A particle in an octomino

A B · ·
C D E F
G H · ·

A to H are unit squares. Bound the lowest eigenvalue λ of the continuum −∇² in the lettered region, with ψ = 0 on its walls. How much does λ rise when one square is removed?

Bounds, including those on each rise, are rounded outwards (lower ones down, upper ones up). Gaps and rises come from the printed bounds.

Enlarging the region lowers λ, so the enclosing 4×3 box gives λ ≥ π²(1/16 + 1/9) ≥ 1.713. Rounding it into a disc of the same area 8 also lowers it (Faber–Krahn), so λ ≥ 2.4048²π/8 ≥ 2.271. Along a wall-to-wall chord of length ℓ, the kinetic energy is at least π²/ℓ² per unit probability. Summed over the axis-parallel chords through a point, 1/ℓ² is 1/16 + 1/9 = 25/144 in C and D; 1/9 + 1/4 = 13/36 in A, B, G and H; 1/16 + 1 = 17/16 in E and F. So λ ≥ 25π²/144 ≥ 1.713.

The inscribed 2×3 rectangle ABCDGH gives λ ≤ 13π²/36 ≤ 3.565. A better trial state mixes the normalized ground states of two rectangles, each extended by zero: u₁ on ABCDGH (2×3, level 3.565) and u₂ on CDEF (4×1, level 10.49). Where they overlap, (∫uᵢuⱼ, ∫∇uᵢ·∇uⱼ) is (0.429, 0.737) for u₁u₂. These are rounded to the safe side, and ψ = 10u₁ + u₂ has ∫ψ² ≥ 109.58 and ∫|∇ψ|² ≤ 381.73, so λ ≤ 3.484.

Hersch's method gives each shared edge its own number p, and adds p∫ψ² over that edge to the energy on one side and −p∫ψ² on the other, which changes nothing in total. Each square then separates into intervals with these Robin coefficients at their ends (∞ at walls), and λ is at least the lowest square's level. The table gives each interval's two coefficients and its ground state, with rounded constants and coordinates measured within the square, and adds up the exact levels, each rounded down.

square | x ends: ground state | y ends: ground state | level ≥
A | (∞, −0.2): sin(1.43x) | (−0.6, ∞): sin(1.05(1−y)) | 2.05 + 1.10 = 3.15
B | (0.2, ∞): sin(1.69(1−x)) | (−0.9, ∞): sin(0.542(1−y)) | 2.85 + 0.29 = 3.14
C | (∞, −0.2): sin(1.43x) | (0.6, 0.6): cos(1.04y − 0.52) | 2.05 + 1.08 = 3.13
D | (0.2, 2.5): sin(1.26(1−x) + 0.47) | (0.9, 0.9): cos(1.25y − 0.62) | 1.58 + 1.55 = 3.13
E | (−2.5, 2.6): sinh(2.50(1−x) + 2.0) | (∞, ∞): sin(πy) | −6.25 + 9.86 = 3.61
F | (−2.6, ∞): sinh(2.57(1−x)) | (∞, ∞): sin(πy) | −6.61 + 9.86 = 3.25
G | (∞, −0.2): sin(1.43x) | (∞, −0.6): sin(1.05y) | 2.05 + 1.10 = 3.15
H | (0.2, ∞): sin(1.69(1−x)) | (∞, −0.9): sin(0.542y) | 2.85 + 0.29 = 3.14

Hence λ ≥ 3.13, set by C and D. Subdividing tightens this. Each row below uses the optimal p on its grid for the lower bound, and Rayleigh–Ritz with piecewise biquadratic functions for the upper one. Graded parts grow as 1:3:5:… from both ends.

parts per side | numbers p | functions | lower | upper | gap/upper | time
1 | 9 | 19 | 3.15 | 3.32 | 5.1% | 10 ms
2 equal | 50 | 101 | 3.18 | 3.30 | 3.6% | 20 ms
4 equal | 228 | 457 | 3.231 | 3.282 | 1.6% | 40 ms
8 equal | 968 | 1937 | 3.255 | 3.278 | 0.70% | 0.1 s
8 graded | 968 | 1937 | 3.265 | 3.276 | 0.34% | 0.1 s
16 graded | 3984 | 7969 | 3.2724 | 3.2755 | 0.095% | 0.7 s

The certificate's 3.13 closes 86% of the gap between Faber–Krahn's 2.271 and the upper bound 3.2755.

Removing a square can only raise λ. The same method encloses the new level, here for five of the squares, favouring the well-occupied ones, beside the (uncertified) probability that each held before. Rises are measured from [3.2724, 3.2755].

removed | probability | lower | upper | rise
A | 8.4% | 4.320 | 4.332 | 31% to 33%
B | 9.7% | 4.482 | 4.490 | 36% to 38%
C | 27% | 7.404 | 7.450 | 126% to 128%
D, which cuts off EF | 36% | 9.014 | 9.044 | 175% to 177%
F | <0.1% | 3.272 | 3.278 | at most 0.18%